Cutting planes from counting electrons and coupling spins: 6 electrons in 6 orbitals of triplet vinyl fluoride with its C1–C2 bond stretched to 2.90 Å

Triplet vinyl fluoride (C₂H₃F, SMILES C=CF, with its heavy atoms numbered from the left), with its C1–C2 bond stretched from 1.42 to 2.90 Å. Bond lengths in Å: C1–H4 1.08. We keep 6 electrons in 6 localized ROHF/6-31G* orbitals of the triplet, and freeze the other 18. Filled in the mean field: 1 = σ(C1–H4), 2 = sp(C2). Half filled: 3 = p(C1), 4 = sp(C1). Empty: 5 = p(C2), 6 = σ*(C1–H4).

H = Σ h_pq E_pq + ½ Σ (pq|rs)(E_pq E_rs − δ_qr E_ps), where E_pq = a_p†a_q + b_p†b_q, and a and b annihilate up and down electrons. Our bounds are for this finite model, defined by these rounded integrals, with h_pq = h_qp, (pq|rs) = (qp|rs) = (rs|pq) and all others zero. Repulsion integrals under 4 were replaced by their mean field. All energies are in millihartree.
h11 = −2659, h22 = −1998, h33 = −2187, h44 = −2308, h55 = −1585, h66 = −1727, h12 = −15, h13 = 1, h14 = −86, h15 = 14, h16 = −237, h23 = −2, h24 = −85, h25 = −34, h26 = 2, h34 = 7, h35 = 1, h45 = 26, h46 = 11, h56 = −3
(11|11) = 694, (11|22) = 185, (11|33) = 482, (11|44) = 458, (11|55) = 159, (11|66) = 634, (22|22) = 660, (22|33) = 211, (22|44) = 262, (22|55) = 540, (22|66) = 186, (33|33) = 563, (33|44) = 513, (33|55) = 174, (33|66) = 472, (44|44) = 616, (44|55) = 210, (44|66) = 460, (55|55) = 593, (55|66) = 158, (66|66) = 634
(13|13) = 48, (14|14) = 41, (16|16) = 146, (24|24) = 16, (25|25) = 77, (34|34) = 49, (36|36) = 26, (46|46) = 39
(11|14) = −25, (11|15) = −5, (11|16) = 16, (11|24) = 32, (11|25) = 9, (11|45) = −13, (11|46) = 39, (22|14) = 19, (22|16) = 19, (22|23) = 4, (22|24) = −57, (22|26) = 10, (22|34) = −4, (22|45) = 9, (22|46) = −14, (33|14) = 23, (33|15) = −4, (33|16) = 104, (33|24) = 37, (33|25) = 6, (33|26) = −6, (33|45) = −15, (33|46) = −18, (44|12) = 5, (44|14) = 50, (44|15) = −5, (44|16) = 96, (44|24) = 46, (44|25) = 8, (44|26) = −6, (44|45) = −18, (44|46) = −27, (55|14) = 14, (55|16) = 13, (55|24) = −51, (55|25) = 4, (55|26) = 10, (55|45) = 11, (55|46) = −9, (66|14) = −29, (66|15) = −4, (66|24) = 32, (66|25) = 7, (66|45) = −13, (66|46) = 26
(12|14) = 4, (13|34) = 25, (13|36) = 29, (14|16) = 33, (14|24) = 5, (14|46) = 6, (16|24) = 8, (16|26) = −4, (16|45) = −4, (16|46) = −33, (23|34) = 5, (24|25) = 4, (24|45) = −4, (25|45) = −12, (26|46) = 4, (34|36) = 11

How far can a lower bound on the energy E of the lowest triplet be raised by linear inequalities that can be derived by hand, with no new matrix conditions? The variational 2-RDM (two-electron reduced density matrix) lower bound, or bootstrap, is a semidefinite program. Its unknowns are the one- and two-body moments (expectation values), and it minimizes ⟨H⟩ under conditions that the true state meets. The moments that it finds, the minimizer, need not be those of any state. They can be taken real, and averaged over spin rotations. For an open shell, averaging over rotations makes the program smaller but the bound weaker. We start with the sum rules ⟨N⟩ = 6, ⟨E_pq N⟩ = 6⟨E_pq⟩ and ⟨S²⟩ = 2, and with ⟨O†O⟩ ≥ 0 for every O that removes two electrons (the P condition), adds two (Q) or moves one (G). At each step we try several further conditions, and keep the cheapest that gains at least two thirds as much as the best.

For orbital 1, say, n1 = E11, m1 = 2 − n1, q1 = n1 − 1, S1 is its spin, and z1, s1 and d1 project on zero, single and double occupation. A configuration lists the number of electrons in each orbital. The upper bound comes from a truncated configuration-interaction (CI) trial state, here CI in the configurations 221100, 201120, 021102, 211110, 121101, 211020, 021201, 121002, 221010, 001122, 201210 and 101121, at −8558.672. Its main configurations, with their weights rounded down, are 221100 96.1%, 201120 2.4%, 021102 0.65%, 121101 0.25%, 211110 0.24%, 211020 0.13%. We build several such states with the help of full CI, which is affordable here, and pick one with a small error. Full CI also guides the search, by showing how much is left to gain. Numbers are computed in floating point unless they are called proved. Proved bounds are rounded outwards. Unproved energies and gains can be off by 1 in their last digit, as we round them so that they add up. Working uses the printed numbers, an expectation value given without working uses the unrounded moments, and a 0 may be a small number rounded.

Step 1. P, Q and G give −8562.547, which leaves a gap of 3.875. We show a few of the moments, rounded, in units of 10⁻⁴. We mostly pick ones that differ a lot from the trial state's, or that a test below depends on.
moment | meaning | trial state | minimizer
d5 | p(C2) doubly occupied | 258 | 289
z2 | sp(C2) empty | 245 | 285
n5n6 | electrons in p(C2) times electrons in σ*(C1–H4) | 8 | 230
S2·S3 | spin correlation of sp(C2) and p(C1) | 4 | 80
S2·S4 | spin correlation of sp(C2) and sp(C1) | −10 | −230
S3·S5 | spin correlation of p(C1) and p(C2) | 0 | 122
E42 | an electron from sp(C2) to sp(C1) | 71 | 323
Against the trial state, the minimizer changes the terms of H that move no electrons by +7.86. Among the others, it saves most on moving an electron from sp(C2) to sp(C1) (−3.28), then an electron from σ(C1–H4) to σ*(C1–H4) (−2.38), then a pair from σ(C1–H4) to σ*(C1–H4) (−1.72).

To find the numbered tests, we scan thousands of simple inequalities at the minimizer, and pick a few that it breaks, favouring short ones with a large estimated gain. For contrast, we sometimes add one that it meets.

(1) While p(C1) holds one electron, the other orbitals have spin ½ or 3/2, to make 1 in all. Then S3·S = ½(S² + S3² − (S − S3)²) is 1 or −½. So S3·S ≤ s3.
⟨S3·S⟩ = ⟨¾ s3 + S1·S3 + S2·S3 + S3·S4 + S3·S5 + S3·S6⟩ = ¾(9953) + 2 + 80 + 2474 + 122 + (−1) ≈ 10142
⟨s3 − S3·S⟩ = 9953 − 10142 = −189, which is impossible. The trial state gives 32. Mixing in 189/221 ≈ 86% of the trial state would repair it, so alone it can close at most that much of the gap.

(2) The spin of p(C1) can couple to p(C2) only while that holds one electron, and S3·S5 is −¾ in a singlet and ¼ in a triplet. So S3·S5 ≤ ¼ s5.
⟨¼ s5 − S3·S5⟩ = ¼(142) − 122 = −86.5, which is impossible. The trial state gives 6.7.

(3) W = S2·S4 − S2·S5 vanishes unless sp(C2) has an unpaired electron. If only orbital 4 has one too, W ≥ −¾, and if only 5 has, W ≥ −¼. If both have, W is 0 in the quartet and ±½√3 in the doublets. So, rounding down, W ≥ −⅞ s2.
⟨⅞ s2 + S2·S4 − S2·S5⟩ = ⅞(69) + (−230) − 13 ≈ −183, which is impossible. The trial state gives 17.9.

A condition's cost is its number of Lagrange multipliers: one for an equation or inequality, and r(r + 1)/2 for each spin block with r rows, which makes 2034 for P, Q and G. Its gain is the rise in the bound when we add it and solve again.
condition | cost | gain
(1) alone | 1 | 0.128
(2) alone | 1 | 0.086
(3) alone | 1 | 0.145
(1), (2) and (3) | 3 | 0.198
(1) for every choice of orbitals | 6 | 0.219
(2) for every choice of orbitals | 30 | 0.225
(3) for every choice of orbitals | 120 | 0.221
We keep (1), (2) and (3), and the gap falls to 3.677.

Step 2.
moment | meaning | trial state | minimizer
d6 | σ*(C1–H4) doubly occupied | 73 | 104
n5n6 | electrons in p(C2) times electrons in σ*(C1–H4) | 8 | 248
q3n5 | excess electrons in p(C1) times electrons in p(C2) | 0 | −227
q4n5 | excess electrons in sp(C1) times electrons in p(C2) | −29 | 119
E61 | an electron from σ(C1–H4) to σ*(C1–H4) | −21 | −20

(4) An orbital that is empty or doubly occupied acts as a spin ½ (Anderson's pseudospin), which adding a pair flips. W = ¼[(n4 − 1)(n5 − 1) + (E45² + E54²)] is a product of the pseudospins of sp(C1) and p(C2). It is ¼ or −¾ if neither is singly occupied, and otherwise 0. So W ≤ ¼(1 − s4).
⟨¼(1 − s4) − W⟩ = ⟨¼ + ¼ q4 − ¼ s4 − ¼ q4n5 − ½ E54²⟩ = 2500 + ¼(−15) − ¼(9937) − ¼(119) − ½(19) = −27.25, which is impossible. The trial state gives 11.1. So alone it can close at most 27.25/38.35 ≈ 71% of the gap.

(5) An odd number of electrons in p(C2) leaves a net spin. With Y = 2 q3 + n5 − 1 and T = S5 − 2 S6, Y + 2Tz is odd, so its square is at least 1, and averaging over rotations gives 3Y² + 4T² ≥ 3.
⟨Y²⟩ = ⟨5 − 4 q3 − n5 − 4 s3 + 2 d5 + 4 q3n5⟩ = 50000 − 4(−56) − 698 − 4(9943) + 2(284) + 4(−227) = 9414
⟨T²⟩ = ⟨¾ s5 + 3 s6 − 4 S5·S6⟩ = ¾(131) + 3(7) − 4(4) ≈ 103
⟨3Y² + 4T² − 3⟩ = 3(9414) + 4(103) − 30000 = −1346, which is impossible. The trial state gives 398. So alone it can close at most 1346/1744 ≈ 77% of the gap.

(6) W = S2·S6 − S4·S6 vanishes unless σ*(C1–H4) has an unpaired electron. If only orbital 2 has one too, W ≥ −¾, and if only 4 has, W ≥ −¼. If both have, W is 0 in the quartet and ±½√3 in the doublets. So, rounding down, W ≥ −⅞ s6.
⟨⅞ s6 + S2·S6 − S4·S6⟩ = ⅞(7) + (−10) − 21 ≈ −24.9, which is impossible. The trial state gives 28.1. So alone it can close at most 24.9/53 ≈ 47% of the gap.

A triangle inequality says that the probabilities of an occupation pattern on three spin orbitals and of its opposite have a nonnegative sum.
condition | cost | gain
(4) alone | 1 | 0.062
(5) alone | 1 | 0.080
(6) alone | 1 | 0.041
(4), (5) and (6) | 3 | 0.137
(4) for every choice of orbitals | 30 | 0.079
(5) for every choice of orbitals | 120 | 0.095
(6) for every choice of orbitals | 120 | 0.070
all triangle inequalities | 440 | 0.200
We keep (4), (5) and (6), and the gap falls to 3.540.

Step 3.
moment | meaning | trial state | minimizer
z1 | σ(C1–H4) empty | 73 | 107
m2n5 | holes in sp(C2) times electrons in p(C2) | 1030 | 1173
n5n6 | electrons in p(C2) times electrons in σ*(C1–H4) | 8 | 307
E61 | an electron from σ(C1–H4) to σ*(C1–H4) | −21 | −27
E31² | a pair from σ(C1–H4) to p(C1) | 0 | −67

(7) X = n5 − m2, the electrons in sp(C2) and p(C2) less 2, takes integer values, so X² ≥ X.
⟨X⟩ = ⟨n5 − m2⟩ = 683 − 608 = 75
⟨X²⟩ = ⟨m2 + n5 + 2 z2 + 2 d5 − 2 m2n5⟩ = 608 + 683 + 2(271) + 2(279) − 2(1173) = 45
⟨½X(X − 1)⟩ = ½(45) − ½(75) = −15, which is impossible. The trial state gives 0.8.

(8) W = ¼[(n1 − 1)(n3 − 1) + (E13² + E31²)] is a product of the pseudospins of σ(C1–H4) and p(C1). It is ¼ or −¾ if neither is singly occupied, and otherwise 0. So W ≥ −¾(1 − s3).
⟨¾(1 − s3) + W⟩ = ⟨¾ + ¼ q3 − ¾ s3 − ¼ m1q3 + ½ E31²⟩ = 7500 + ¼(−53) − ¾(9946) − ¼(10) + ½(−67) = −8.75, which is impossible. The trial state gives 0.

(9) The spin of sp(C1) can couple to σ(C1–H4) only while that holds one electron. So S1·S4 ≤ ¼ s1.
⟨¼ s1 − S1·S4⟩ = ¼(3) − 18 = −17.25, which is impossible. The trial state gives 6.5. So alone it can close at most 17.25/23.75 ≈ 73% of the gap.

condition | cost | gain
(7) alone | 1 | 0.040
(8) alone | 1 | 0.019
(9) alone | 1 | 0.022
(7) for every choice of orbitals | 15 | 0.040
(8) for every choice of orbitals | 30 | 0.019
(9) for every choice of orbitals | 30 | 0.035
all triangle inequalities | 440 | 0.067
We keep all triangle inequalities, and the gap falls to 3.473.

Step 4.
moment | meaning | trial state | minimizer
m1n5 | holes in σ(C1–H4) times electrons in p(C2) | 8 | 292
m1q3 | holes in σ(C1–H4) times excess electrons in p(C1) | 0 | 2
n5n6 | electrons in p(C2) times electrons in σ*(C1–H4) | 8 | 294
E61 | an electron from σ(C1–H4) to σ*(C1–H4) | −21 | −26
E31² | a pair from σ(C1–H4) to p(C1) | 0 | −54
Against the trial state, the minimizer changes the terms of H that move no electrons by +5.97. Among the others, it saves most on moving an electron from σ(C1–H4) to σ*(C1–H4) (−2.39), then a pair from σ(C1–H4) to σ*(C1–H4) (−1.34), then an electron from sp(C2) to sp(C1) (−1.28).

(10) W = ¼[(n1 − 1)(n3 − 1) − (E13² + E31²)] is a product of the pseudospins of σ(C1–H4) and p(C1). It is ¼ or −¾ if neither is singly occupied, and otherwise 0. So W ≤ ¼(1 − s3).
⟨¼(1 − s3) − W⟩ = ⟨¼ − ¼ q3 − ¼ s3 + ¼ m1q3 + ½ E31²⟩ = 2500 − ¼(−34) − ¼(9963) + ¼(2) + ½(−54) = −8.75, which is impossible. The trial state gives 0.

(11) Let T = S1 + S2 + S6, the spin of σ(C1–H4), sp(C2) and σ*(C1–H4), and X = s2 − s1 − s6. If just 2 is singly occupied, X = 1 and a spin is left over, so T² ≥ ¾. Otherwise X ≤ 0. So T² ≥ ¾X.
⟨T² − ¾X⟩ = ⟨(3/2) s1 + (3/2) s6 + 2 S1·S2 + 2 S1·S6 + 2 S2·S6⟩ = (3/2)(2) + (3/2)(7) + 2(1) + 2(0) + 2(−3) = 9.5, so it holds. The trial state gives 112.

(12) An odd number of electrons in σ(C1–H4) and σ*(C1–H4) leaves a net spin. With Y = m1 − 2 m2 + 2 n5 − n6 − 1 and T = S1 − S6, Y + 2Tz is odd, so 3Y² + 4T² ≥ 3.
⟨Y²⟩ = ⟨1 − m1 + 8 m2 + 3 n6 + 2 z1 + 8 z2 + 8 d5 + 2 d6 − 4 m1m2 + 4 m1n5 − 2 m1n6 − 8 m2n5 + 4 m2n6 − 4 n5n6⟩ = 10000 − 215 + 8(610) + 3(212) + 2(106) + 8(270) + 8(279) + 2(103) − 4(282) + 4(292) − 2(416) − 8(1168) + 4(283) − 4(294) = 9931
⟨T²⟩ = ⟨¾ s1 + ¾ s6 − 2 S1·S6⟩ = ¾(2) + ¾(7) − 2(0) = 6.75
⟨3Y² + 4T² − 3⟩ = 3(9931) + 4(6.75) − 30000 = −180, which is impossible. The trial state gives 197. So alone it can close at most 180/377 ≈ 48% of the gap.

condition | cost | gain
(10) alone | 1 | 0.028
(12) alone | 1 | 0.013
(7) alone | 1 | 0.025
(10) and (12) | 2 | 0.043
(7) for every choice of orbitals | 15 | 0.025
(10) for every choice of orbitals | 30 | 0.033
(11) for every choice of orbitals | 60 | 0.000
We keep (10) and (12), and the gap falls to 3.430.

One more scan finds no promising inequality that differs much from the earlier tests, so we stop.

Erdahl's T1 condition is ⟨O†O + OO†⟩ ≥ 0 for any sum O of products of three annihilators. The three-body terms cancel. T2 is like T1, but for products of a creator followed by two annihilators. T2′ extends T2 by letting each of its two squares add its own single annihilators, on any of the same orbitals, to O.
These four additions cost 448, and close 11% of the gap. Leaving out each addition in turn would lose 0.080, 0.005, 0.066 and 0.043. For comparison, P, Q and G would leave 0.910 with all of T1 at a cost of 2695, or 0.458 with all of T2′ at a cost of 30201. On top of all of T2′, our inequalities would add next to nothing.

For the member of the multiplet with Sz = S, which S₊ annihilates, instead of the average over rotations, P, Q and G alone would cost 5772 and leave an energy gap of 0.696.

For the conditions that we kept, the Lagrange multipliers write H as a constant plus terms with nonnegative expectation values (a sum-of-squares certificate, too long to print). Rounding them and the trial state, checking in exact arithmetic and rounding the result outwards proves −8562.102 ≤ E ≤ −8558.672.
Evaluating the certificate in the trial state shows where the remaining gap is, rounded so as to add up: 0.321 in P, 0.200 in Q, 2.612 in G, 0.045 in (1), (2) and (3), 0.053 in (4), (5) and (6), 0.172 in all triangle inequalities and 0.027 in (10) and (12). Full CI gives −8559.042, so 0.370 of the gap is the trial state's own error.